Quantum Max Cut on a graph with 6 vertices and 10 edges, with weights

On 6 qubits, hᵢⱼ = (1 − SWAPᵢⱼ)/2 projects on a singlet. Bound the top eigenvalue λ of Σ w hᵢⱼ over the 10 edges:
w = 3 on 1–2, 3–6, 4–6, 5–6
w = 2 on 3–4, 3–5, 4–5
w = 1 on 2–3, 2–4, 2–5

Bounds are rounded outwards (lower ones down, upper ones up). Percentages come from the printed bounds, and the share of λ that the matching achieves is rounded down.

Any state's score bounds λ from below. A maximum cut, {1,3,4,5} | {2,6}, misses 3–4, 3–5, 4–5, and scores 15/2 as a product state. Singlets on the matching 1–2, 3–4, 5–6 leave 1/4 on the other edges, and score 8 + 13/4 = 11.25.

From above, a star of d edges has Σh ≤ (d+1)/2, so the positive parts of 2⟨h⟩ − 1 form a fractional matching. Its dual, yᵢ + yⱼ ≥ w with y = 3 on {2}, 2 on {6} and 1 on {3,4,5} (0 elsewhere), gives λ ≤ (21 + 8)/2 = 14.5.

Squares of Hermitian operators are nonnegative, and expand by h² = h and {hᵢⱼ, hᵢₖ} = (hᵢⱼ + hᵢₖ − hⱼₖ)/2. Images are under the 6 symmetries generated by (4 5) and (3 4).
  (6 − 5h₁₂ − (h₂₃ + h₂₄ + h₂₅))² = 36 − 27.5h₁₂ − 7.5(h₂₃ + h₂₄ + h₂₅) − 2.5(h₁₃ + h₁₄ + h₁₅) − 0.5(h₃₄ + h₃₅ + h₄₅), weight 33
  (5 − h₂₃ − 3(h₃₄ + h₃₅ + h₃₆))² = 25 − 4.5(h₂₃ + h₄₅ + h₄₆ + h₅₆) − 10.5(h₃₄ + h₃₅ + h₃₆) − 1.5(h₂₄ + h₂₅ + h₂₆), weight 9, 3 images
  (3 − 2(h₃₄ + h₃₆ + h₄₆))² = 9 − 6(h₃₄ + h₃₆ + h₄₆), weight 64, 3 images
The weighted sum is ≥ 0, with constant 33×36 + 3×9×25 + 3×64×9 = 3591. Dropping non-edges, each coefficient of −h should reach 315w:
  1–2: 33×27.5 = 907.5, short by 37.5
  2–3, 2–4, 2–5: 33×7.5 + 9×4.5 + 2×9×1.5 = 315
  3–4, 3–5, 4–5: 33×0.5 + 2×9×10.5 + 9×4.5 + 64×6 = 630
  3–6, 4–6, 5–6: 9×10.5 + 2×9×4.5 + 2×64×6 = 943.5, short by 1.5 each
Since h ≤ 1, λ ≤ (3591 + 42)/315 < 11.5334.

Diagonalization certifies 11.28388 ≤ λ ≤ 11.28389. Measured from the lower end, the stars are 29% off and these squares 2.2%. At level k of a hierarchy, a semidefinite program finds the best sum of squares of degree-k polynomials in Paulis or swaps:
  Pauli level 1 (7 moments): λ ≤ 12.7501, 13% off
  swap level 1 (19 moments): λ ≤ 11.28389, <0.001% off
  Pauli level 2 (19 moments): λ ≤ 11.28389, <0.001% off
  swap level 2 (23 moments): λ ≤ 11.28389, <0.001% off

Total spin 3 scores 0. For each lower total spin S, the top eigenvalue, and its bound from swap level 1 with ⟨hS²⟩ = S(S+1)⟨h⟩ imposed:
  S = 2, irrep [5,1], dimension 6 − 1 = 5: x/2 ≈ 6.213, where x³ − 22x² + 132x − 162 = 0; bound 6.214
  S = 1, irrep [4,2], dimension 15 − 6 = 9: x/2 ≈ 10.053, where x³ − 38x² + 412x − 1050 = 0; bound 10.054
  S = 0, irrep [3,3], dimension 20 − 15 = 5: x/2 ≈ 11.284, where x² − 34x + 258 = 0; bound 11.284
Only S = 0 has a bound reaching λ.

By the printed squares alone, the matching achieves 11.25/11.5334 ≥ 97.5% of λ.